A wire network of six cells at flux 1/4 per square

1 2 · ·
3 4 5 6

Equal digits mark the unit squares of one cell, and thin wires follow the cells' outlines. With f = 1/4 flux quanta per square, bound the lowest eigenvalue λ of (−i d/ds − a)², where a is the vector potential along a wire and junctions are Kirchhoff. In a superconductor, λ sets the Little–Parks shift of Tc.

Bounds are rounded outwards (lower ones down, upper ones up). Percentages come from the printed bounds.

From the picture's lower left corner, the junctions are at A(1, 2), B(0, 1), C(1, 1), D(2, 1), E(3, 1), F(1, 0), G(2, 0), H(3, 0). A ring of length P whose flux is δ from an integer costs at least (2πδ/P)². Share out each wire's kinetic energy among rings:

cells enclosed | wires | P | flux | level | share | share×level ≥
6 | EH EH′ | 4 | 1/4 | π²/64 | 2/3 | 0.102
1, 2 | AB AD BC CD | 6 | 1/2 | π²/36 | 1/2 | 0.137
1, 3 | AB AC BF CF | 6 | 1/2 | π²/36 | 1/2 | 0.137
2, 4 | AC AD CF DG FG | 6 | 1/2 | π²/36 | 1/6 | 0.045
3, 4 | BC BF CD DG FG | 6 | 1/2 | π²/36 | 1/6 | 0.045
4, 5 | CD CF DE EH FG GH | 6 | 1/2 | π²/36 | 1/3 | 0.091
5, 6 | DE DG EH′ GH | 6 | 1/2 | π²/36 | 1/3 | 0.091

No wire's shares may exceed 1 in all, and each wire collects share×level from every ring through it. The phase θ is for later.

wire | cells beside it | ℓ | θ = 2πf∫x dy | share used | cost per probability
AB | 1 | 2 | 0 | 1 | 0.137 + 0.137 = 0.274
AC | 1, 2 | 1 | −π/2 | 2/3 | 0.137 + 0.045 = 0.182
AD | 2 | 2 | −π | 2/3 | 0.137 + 0.045 = 0.182
BC | 1, 3 | 1 | 0 | 2/3 | 0.137 + 0.045 = 0.182
BF | 3 | 2 | 0 | 2/3 | 0.137 + 0.045 = 0.182
CD | 2, 4 | 1 | 0 | 1 | 0.137 + 0.045 + 0.091 = 0.273
CF | 3, 4 | 1 | −π/2 | 1 | 0.137 + 0.045 + 0.091 = 0.273
DE | 5 | 1 | 0 | 2/3 | 0.091 + 0.091 = 0.182
DG | 4, 5 | 1 | −π | 2/3 | 0.045 + 0.045 + 0.091 = 0.181
EH | 5, 6 | 1 | −3π/2 | 1 | 0.102 + 0.091 = 0.193
EH′ | 6 | 3 | −2π | 1 | 0.102 + 0.091 = 0.193
FG | 4 | 1 | 0 | 2/3 | 0.045 + 0.045 + 0.091 = 0.181
GH | 5 | 1 | 0 | 2/3 | 0.091 + 0.091 = 0.182

The cheapest wire bounds the whole, so λ ≥ 0.181, set by DG and FG. From above, London's trial state has constant modulus. If its phase winds (0, 0, 0, 1, 0, 0) times around the cells, its loop currents 2πj obey Kirchhoff's equations, with lengths as resistances and winding − flux as the source:

4j₁ − j₂ − j₃ = −1/4
−j₁ + 4j₂ − j₄ = −1/4
−j₁ + 4j₃ − j₄ = −1/4
−j₂ − j₃ + 4j₄ − j₅ = 1 − 1/4
−j₄ + 4j₅ − j₆ = −1/4
−j₅ + 4j₆ = −1/4

Thus j ≈ (−0.08509, −0.04518, −0.04518, 0.15437, −0.04217, −0.07304), and Σj×(right side) ≈ 0.1884. Times 4π², over the total length 18, this gives λ ≤ 0.4133. The windings (0, 0, 0, 0, 0, 0) give the next-lowest value, 0.4299.

Solving on each wire gives an exact count. The levels below k² number Σ⌊kℓ/π⌋ plus the negative pivots of the Hermitian matrix with diagonal Σ cot kℓ and off-diagonals −Σexp(iθ)/sin kℓ.

Here every kℓ is below π, so only the pivots count.

k | pivots, A to H | count
0.5537 | 2.62, 2.14, 3.09, 3.74, 2.18, 1.88, 2.39, 0.0010 | 0
0.5538 | 2.62, 2.14, 3.09, 3.74, 2.18, 1.88, 2.39, −0.00078 | 1

The count gives 0.30658 ≤ λ ≤ 0.30670. The rings reach 59% of that upper bound, and London's exceeds it by 35%.

The three methods at this and other fields:

flux f | rings' bound, best shares | λ | London's bound | windings
1/16 | 0.0157 | 0.0267 to 0.0268 | 0.0269 | (0, 0, 0, 0, 0, 0)
1/8 | 0.0615 | 0.104 to 0.105 | 0.108 | (0, 0, 0, 0, 0, 0)
3/16 | 0.120 | 0.220 to 0.221 | 0.242 | (0, 0, 0, 0, 0, 0)
1/4 | 0.194 | 0.30658 to 0.30670 | 0.414 | (0, 0, 0, 1, 0, 0)
3/8 | 0.191 | 0.464 to 0.465 | 0.578 | (1, 0, 0, 1, 0, 0)
1/2 | 0.308 | 0.417 to 0.418 | 0.557 | (0, 1, 1, 0, 1, 0)